Certifying the spin gap of a seven-site cluster with 11 bonds in the Hubbard model

The seven sites have one orbital each, and the 11 bonds are 1–2–…–7, 1–4, 2–4, 2–5, 2–7 and 4–7. The Hamiltonian is H = −t Σ hᵢⱼ + U Σ nᵢ↑nᵢ↓, where hᵢⱼ = Σσ (c†ᵢσ cⱼσ + h.c.) hops along a bond. Here t = 1 and U = 1, so energies are in units of t.

For seven electrons in this finite lattice model, E(S) is the lowest energy with total spin S. Which spin lies lowest, and by how much?

Bounds are rounded outwards (lower ones down, upper ones up, after a tiny safety margin that can shift even round values). Gaps and percentages come from the rounded numbers.

The one-electron levels are −3.50466, −1, 0 (twice), 0.86464, 1 and 2.64002, so seven free electrons leave an open shell, with three in the two orbitals at 0. That level is spanned by |1⟩ − |3⟩ and |5⟩ − |7⟩, which share no site. The odd ring on sites 1, 2 and 4 puts the graph outside Lieb's theorem.

S | multiplets | free electrons | E(S) ≤ (numerical eigenvector)
1/2 | 784 | −9.01 | −7.340
3/2 | 392 | −8.14 | −6.783
5/2 | 48 | −6.14 | −5.322
7/2 | 1 | 0.00 | 0.001

The trial states suggest Δ = E(3/2) − E(1/2) ≈ 0.557, but a positive lower bound on Δ needs a lower bound on E(3/2) above −7.340. We minimize ⟨H⟩ over moments for which ⟨A†B⟩ is a positive semidefinite matrix, and verify the dual solution in interval arithmetic. The sector enters as ⟨A†Z⟩ = 0 for Z = Σnᵢ − 7 and the total Sᶻ − S and S⁺, which annihilate a multiplet's top state. Moments are averaged over the eight permutations of the sites that preserve H. Rung 0 draws A and B from 1, cᵢσ, nᵢ, nᵢ↑nᵢ↓, cᵢ↑cᵢ↓ and the spins Sᵢ, and each later rung adds a family, all together with adjoints, spin-rotated images and i ↔ j.

rung | added | moments | seconds | E(1/2) ≥ | E(3/2) ≥ | Δ ≥ | Δ ≤
0 | – | 120 and 120 | 0.1 | −8.287 | −8.014 | −0.674 | 1.504
1 | nᵢ↓cᵢ↑ on the 7 sites | 168 and 168 | 0.1 | −7.518 | −6.896 | 0.444 | 0.735
2 | Sᶻᵢcⱼ↑ + S⁻ᵢcⱼ↓ on the 11 bonds | 367 and 367 | 0.5 | −7.435 | −6.834 | 0.506 | 0.652
3 | Sᶻᵢcₖ↑ + S⁻ᵢcₖ↓ on the 8 pairs i, k two bonds apart | 600 and 600 | 1.1 | −7.373 | −6.809 | 0.531 | 0.590
4 | c†c and cc on all 21 pairs (the D, Q and G conditions) | 864 and 864 | 2.7 | −7.344 | −6.786 | 0.554 | 0.561

Rung 1 is the first to prove Δ > 0, and the last bracket is 1.3% as wide as the expected gap. For the other spins, rung 0 without the condition on S⁺ gives E(S) ≥ −6.041 for all S ≥ 5/2. So the ground state is a doublet, and these bounds put every other spin at least 0.554 higher. Here the sectors are small enough for verified Cholesky factorizations of H − E. With the numerical eigenvectors they give −7.3404 ≤ E(1/2) ≤ −7.3403 and −6.7840 ≤ E(3/2) ≤ −6.7839, so 0.5563 ≤ Δ ≤ 0.5565. The differences of each rung's two lower bounds, 0.622, 0.601, 0.564 and 0.558 from rung 1 on, are only estimates. At rung 4, a rotation-invariant mixture with only ⟨S²⟩ ≥ 15/4 has 389 moments and gives E(3/2) ≥ −6.812, a loss of 0.026. Keeping Sᶻ = 3/2 but dropping the condition on S⁺ gives −6.786, with no loss at these digits.

Some uncertified moments at rung 4, beside the symmetry-averaged trial states', are:

moment | S = 1/2, optimum | S = 1/2, trial | S = 3/2, optimum | S = 3/2, trial
⟨Sᶻ₁⟩ | 0.009 | 0.004 | 0.367 | 0.368
⟨Sᶻ₂⟩ | −0.002 | −0.002 | 0.011 | 0.010
⟨Sᶻ₅⟩ | 0.261 | 0.266 | 0.283 | 0.283
⟨Sᶻ₆⟩ | −0.035 | −0.036 | 0.178 | 0.179
⟨h₁₂⟩ | 0.814 | 0.815 | 0.642 | 0.641
⟨h₂₄⟩ | 1.264 | 1.266 | 1.312 | 1.321
⟨h₂₅⟩ | 0.485 | 0.485 | 0.583 | 0.583
⟨h₅₆⟩ | 1.207 | 1.209 | 0.931 | 0.930
electrons per orbital at −1.00000 | 1.977 | 1.978 | 1.991 | 1.992
electrons per orbital at 0.00000 | 1.479 | 1.481 | 1.000 | 1.000
electrons per orbital at 0.86464 | 0.053 | 0.050 | 0.992 | 0.999
electrons per orbital at 1.00000 | 0.005 | 0.004 | 0.012 | 0.005
electrons per orbital at 2.64002 | 0.013 | 0.013 | 0.011 | 0.011

For other values of U the first rungs give these lower bounds on Δ.

U | E(1/2) ≤ | E(3/2) ≤ | difference | rung 1 | rung 2 | rung 3 | rung 4
−8 | −28.650 | −22.124 | 6.526 | 5.908 | 6.074 | 6.151 | 6.442
−2 | −13.068 | −11.184 | 1.884 | 1.678 | 1.742 | 1.788 | 1.875
2 | −5.932 | −5.637 | 0.295 | −0.068 | 0.132 | 0.187 | 0.279
4 | −4.308 | −4.027 | 0.281 | −0.471 | 0.035 | 0.130 | 0.217
8 | −2.749 | −2.396 | 0.353 | −0.521 | 0.138 | 0.235 | 0.278
16 | −1.526 | −1.287 | 0.239 | −0.350 | 0.123 | 0.194 | 0.211